Order of two Bloch levels at k = (1/2, 0, 1/2) in a body-centred tetragonal lattice with space group I4₁/amd

A particle in the infinite continuum has H = −∇² + V, with

V = −C₁ + 2 C₂
C₁ = cos x cos z − sin y sin z
C₂ = cos x sin y sin 2z

The coordinates are the phases bᵢ·r of the conventional cell's reciprocal basis, so ∇² = ∂x² + ∂y² + 0.25∂z², with energies in units of ħ²b₁²/2m. Reciprocal vectors G = (h, j, l) have integer entries with h + j + l even, and |G|² = h² + j² + 0.25l².

At Bloch vector k = (1/2, 0, 1/2), sector A is even under (x, y, z) → (−x, y + π, −z) and (x, −y + π, z). Sector B is even under (x, −y + π, z), and odd under (−x, −y, −z). Bound their lowest levels, E_A and E_B, and Δ = E_B − E_A.

Bounds are rounded outwards (lower ones down, upper ones up). Percentages, and bounds on Δ for this V, come from the printed numbers.

Term by term V ≥ −(1×2 + 2×1) = −4, and subdividing the cell proves V ≥ v = −3.42.

Sector A has symmetrized waves of kinetic energy 0.3125, 0.8125, 1.3125, …, of which 18 are needed.

function | kinetic energy t | mean square
f₁ = cos(x/2 + z/2) | 0.3125 | 1/2
f₂ = cos(x/2 − 3z/2) | 0.8125 | 1/2
f₃ = sin(x/2 − z/2) sin y | 1.3125 | 1/4
f₄ = sin(x/2 + 3z/2) sin y | 1.8125 | 1/4
f₅ = cos(x/2 + 5z/2) | 1.8125 | 1/2
f₆ = cos(3x/2 − z/2) | 2.3125 | 1/2
f₇ = cos(3x/2 + 3z/2) | 2.8125 | 1/2
f₈ = sin(x/2 − 5z/2) sin y | 2.8125 | 1/4
f₉ = sin(3x/2 + z/2) sin y | 3.3125 | 1/4
f₁₀ = cos(x/2 − 7z/2) | 3.3125 | 1/2
f₁₁ = sin(3x/2 − 3z/2) sin y | 3.8125 | 1/4
f₁₂ = cos(x/2 + z/2) cos 2y | 4.3125 | 1/4
f₁₃ = sin(3x/2 + 5z/2) sin y | 4.8125 | 1/4
f₁₄ = cos(3x/2 + 7z/2) | 5.3125 | 1/2
f₁₅ = cos(x/2 + 5z/2) cos 2y | 5.8125 | 1/4
f₁₆ = cos(3x/2 − z/2) cos 2y | 6.3125 | 1/4
f₁₇ = cos(x/2 − 7z/2) cos 2y | 7.3125 | 1/4
f₁₈ = cos(3x/2 + 7z/2) cos 2y | 9.3125 | 1/4

C₁f₁ = (1/4) f₁ + (1/4) f₂ + (1/2) f₃ − (1/2) f₄ + (1/4) f₆ + (1/4) f₇
C₂f₁ = (1/4) f₄ − (1/4) f₈ − (1/4) f₁₁ + (1/4) f₁₃
Vf₁ = −0.25 f₁ − 0.25 f₂ − 0.5 f₃ + f₄ − 0.25 f₆ − 0.25 f₇ − 0.5 f₈ − 0.5 f₁₁ + 0.5 f₁₃
C₁f₄ = −(1/4) f₁ − (1/4) f₃ + (1/4) f₅ − (1/4) f₈ + (1/4) f₉ + (1/4) f₁₂ + (1/4) f₁₃ − (1/4) f₁₅
C₂f₄ = (1/8) f₁ + (1/8) f₆ − (1/8) f₁₀ − (1/8) f₁₂ − (1/8) f₁₄ − (1/8) f₁₆ + (1/8) f₁₇ + (1/8) f₁₈
Vf₄ = 0.5 f₁ + 0.25 f₃ − 0.25 f₅ + 0.25 f₆ + 0.25 f₈ − 0.25 f₉ − 0.25 f₁₀ − 0.5 f₁₂ − 0.25 f₁₃ − 0.25 f₁₄ + 0.25 f₁₅ − 0.25 f₁₆ + 0.25 f₁₇ + 0.25 f₁₈

So f₁ has energy θ = 0.3125 − 0.25 = 0.0625, and squared couplings (after normalization) w₂ = 0.25² = 0.0625, w₃ = 0.5²/2 = 0.125, w₄ = 1²/2 = 0.5, w₆ = 0.25² = 0.0625, w₇ = 0.25² = 0.0625, w₈ = 0.5²/2 = 0.125, w₁₁ = 0.5²/2 = 0.125 and w₁₃ = 0.5²/2 = 0.125. Orthogonal to f₁ and f₄, H ≥ t + v ≥ 0.8125 − 3.42 = −2.6075. So E = −2.64 is a lower bound if the Schur complement of H − E on f₁ and f₄ is nonnegative. Each other function lowers that by at most the product of its couplings over t + v − E, which leaves 1/2 × [[a, b], [b, c]], with
a = 2.7025 − 0.0625/0.0325 − 0.125/0.5325 − 0.0625/1.5325 − 0.1875/2.0325 − 0.125/3.0325 − 0.125/4.0325 ≥ 0.339
c = 2.22625 − 0.03125/0.5325 − 0.0625/1.0325 − 0.0625/1.5325 − 0.03125/2.0325 − 0.09375/2.5325 − 0.125/3.5325 − 0.03125/4.0325 − 0.0625/4.5325 − 0.03125/5.0325 − 0.03125/5.5325 − 0.03125/6.5325 − 0.03125/8.5325 ≥ 1.936
|b| = |0.5 + 0.0625/0.5325 + 0.0625/1.5325 + 0.0625/2.0325 + 0.0625/4.0325| ≤ 0.705
As a > 0 and ac ≥ b², E_A ≥ −2.64. From above, f₁ + u f₄ has energy (0.0625 + u + 0.90625 u²)/(1 + 0.5 u²), and u = −0.5 gives E_A ≤ −0.18.

Sector B starts at t = 0.3125, 0.8125, 1.3125, …, of which 14 are needed.

function | t | mean square
g₁ = sin(x/2 + z/2) | 0.3125 | 1/2
g₂ = sin(x/2 − 3z/2) | 0.8125 | 1/2
g₃ = cos(x/2 − z/2) sin y | 1.3125 | 1/4
g₄ = cos(x/2 + 3z/2) sin y | 1.8125 | 1/4
g₅ = sin(x/2 + 5z/2) | 1.8125 | 1/2
g₆ = sin(3x/2 − z/2) | 2.3125 | 1/2
g₇ = sin(3x/2 + 3z/2) | 2.8125 | 1/2
g₈ = cos(x/2 − 5z/2) sin y | 2.8125 | 1/4
g₉ = cos(3x/2 + z/2) sin y | 3.3125 | 1/4
g₁₀ = cos(3x/2 − 3z/2) sin y | 3.8125 | 1/4
g₁₁ = sin(3x/2 − 5z/2) | 3.8125 | 1/2
g₁₂ = cos(x/2 + 7z/2) sin y | 4.3125 | 1/4
g₁₃ = cos(3x/2 + 5z/2) sin y | 4.8125 | 1/4
g₁₄ = cos(3x/2 − 7z/2) sin y | 6.3125 | 1/4

C₁g₁ = −(1/4) g₁ − (1/4) g₂ − (1/2) g₃ + (1/2) g₄ + (1/4) g₆ + (1/4) g₇
C₂g₁ = (1/4) g₄ − (1/4) g₈ + (1/4) g₁₀ − (1/4) g₁₃
Vg₁ = 0.25 g₁ + 0.25 g₂ + 0.5 g₃ − 0.25 g₆ − 0.25 g₇ − 0.5 g₈ + 0.5 g₁₀ − 0.5 g₁₃
C₁g₂ = −(1/4) g₁ + (1/2) g₃ − (1/4) g₅ + (1/4) g₆ − (1/2) g₈ + (1/4) g₁₁
C₂g₂ = −(1/4) g₃ − (1/4) g₉ + (1/4) g₁₂ + (1/4) g₁₄
Vg₂ = 0.25 g₁ − g₃ + 0.25 g₅ − 0.25 g₆ + 0.5 g₈ − 0.5 g₉ − 0.25 g₁₁ + 0.5 g₁₂ + 0.5 g₁₄

Here θ = 0.3125 + 0.25 = 0.5625, and w₂ = 0.25² = 0.0625, w₃ = 0.5²/2 = 0.125, w₆ = 0.25² = 0.0625, w₇ = 0.25² = 0.0625, w₈ = 0.5²/2 = 0.125, w₁₀ = 0.5²/2 = 0.125 and w₁₃ = 0.5²/2 = 0.125. Keeping g₁ and g₂, with E = −2.36 below 1.3125 − 3.42:
a = 2.9225 − 0.125/0.2525 − 0.0625/1.2525 − 0.1875/1.7525 − 0.125/2.7525 − 0.125/3.7525 ≥ 2.191
c = 3.1725 − 0.5/0.2525 − 0.0625/0.7525 − 0.0625/1.2525 − 0.125/1.7525 − 0.125/2.2525 − 0.0625/2.7525 − 0.125/3.2525 − 0.125/5.2525 ≥ 0.847
|b| = |0.25 + 0.25/0.2525 − 0.0625/1.2525 + 0.125/1.7525| ≤ 1.262
As a > 0 and ac ≥ b², E_B ≥ −2.36. From above, g₁ + u g₂ has energy (0.5625 + 0.5 u + 0.8125 u²)/(1 + u²), and u = −0.62 gives E_B ≤ 0.41.

So far −2.18 ≤ Δ ≤ 3.05, which leaves the order open. Now let P project on a sector's n functions of least kinetic energy, listed above or not. Ritz's upper bound ignores the rest. Schur's lower bound keeps the couplings to them, but lowers V to −3.42 among them. Aronszajn's lowers W = V + 3.42 ≥ 0 to WP(PWP)⁻¹PW, and also bounds the second level, which Temple's inequality needs.

sector | n | Ritz (upper) | Schur | Aronszajn | Temple | (upper − best lower)/splitting | time
A | 1 | 0.07 | −2.65 | −2.62 | no bound | 1619% | 4 ms
A | 3 | −0.08 | −1.98 | −1.77 | no bound | 1017% | 5 ms
A | 8 | −0.50 | −0.94 | −0.83 | −3.06 | 199% | 5 ms
A | 18 | −0.634 | −0.683 | −0.677 | −0.812 | 26% | 7 ms
A | 41 | −0.6612 | −0.6640 | −0.6638 | −0.6809 | 1.6% | 9 ms
A | 91 | −0.663301 | −0.663326 | −0.663325 | −0.663641 | 0.014% | 21 ms
A | 202 | −0.66332176 | −0.66332180 | −0.66332180 | −0.66332251 | 2.4×10⁻⁵% | 84 ms
B | 1 | 0.57 | −2.64 | −2.62 | no bound | 1920% | 4 ms
B | 3 | −0.06 | −1.77 | −1.65 | no bound | 957% | 4 ms
B | 8 | −0.24 | −0.97 | −0.79 | −16.71 | 331% | 5 ms
B | 18 | −0.444 | −0.535 | −0.522 | −0.788 | 47% | 6 ms
B | 41 | −0.4942 | −0.4982 | −0.4979 | −0.5264 | 2.2% | 10 ms
B | 91 | −0.497172 | −0.497222 | −0.497220 | −0.497934 | 0.029% | 22 ms
B | 202 | −0.49721376 | −0.49721379 | −0.49721379 | −0.49721447 | 1.8×10⁻⁵% | 86 ms

Hence 0.16610797 ≤ Δ ≤ 0.16610804, and A is lower. Among all the levels at this k (uncertified), E_A is band 1 and E_B is band 2.

First-order perturbation theory gives Δ = 0.5. Second order gives 0.0625 − 0.0625/0.5 − 0.125/1 − 0.5/1.5 − 0.0625/2 − 0.1875/2.5 − 0.125/3.5 − 0.125/4.5 ≈ −0.6906 for A, which is provably too low, by about 16% of |Δ|. For B it gives 0.5625 − 0.0625/0.5 − 0.125/1 − 0.0625/2 − 0.1875/2.5 − 0.125/3.5 − 0.125/4.5 ≈ 0.1428, which is provably too high, by about 385% of |Δ|.

With λV in place of V, the two unrounded second-order sums predict Δ ≈ 0.5 λ + 0.3333 λ².

λ | predicted | certified Δ
−1 | −0.167 | [−0.205, −0.204]
0.25 | 0.146 | [0.136, 0.137]
0.5 | 0.333 | [0.223, 0.224]
1 | 0.833 | [0.166, 0.167]
2 | 2.33 | [0.0546, 0.0547]
4 | 7.33 | [0.00758, 0.00760]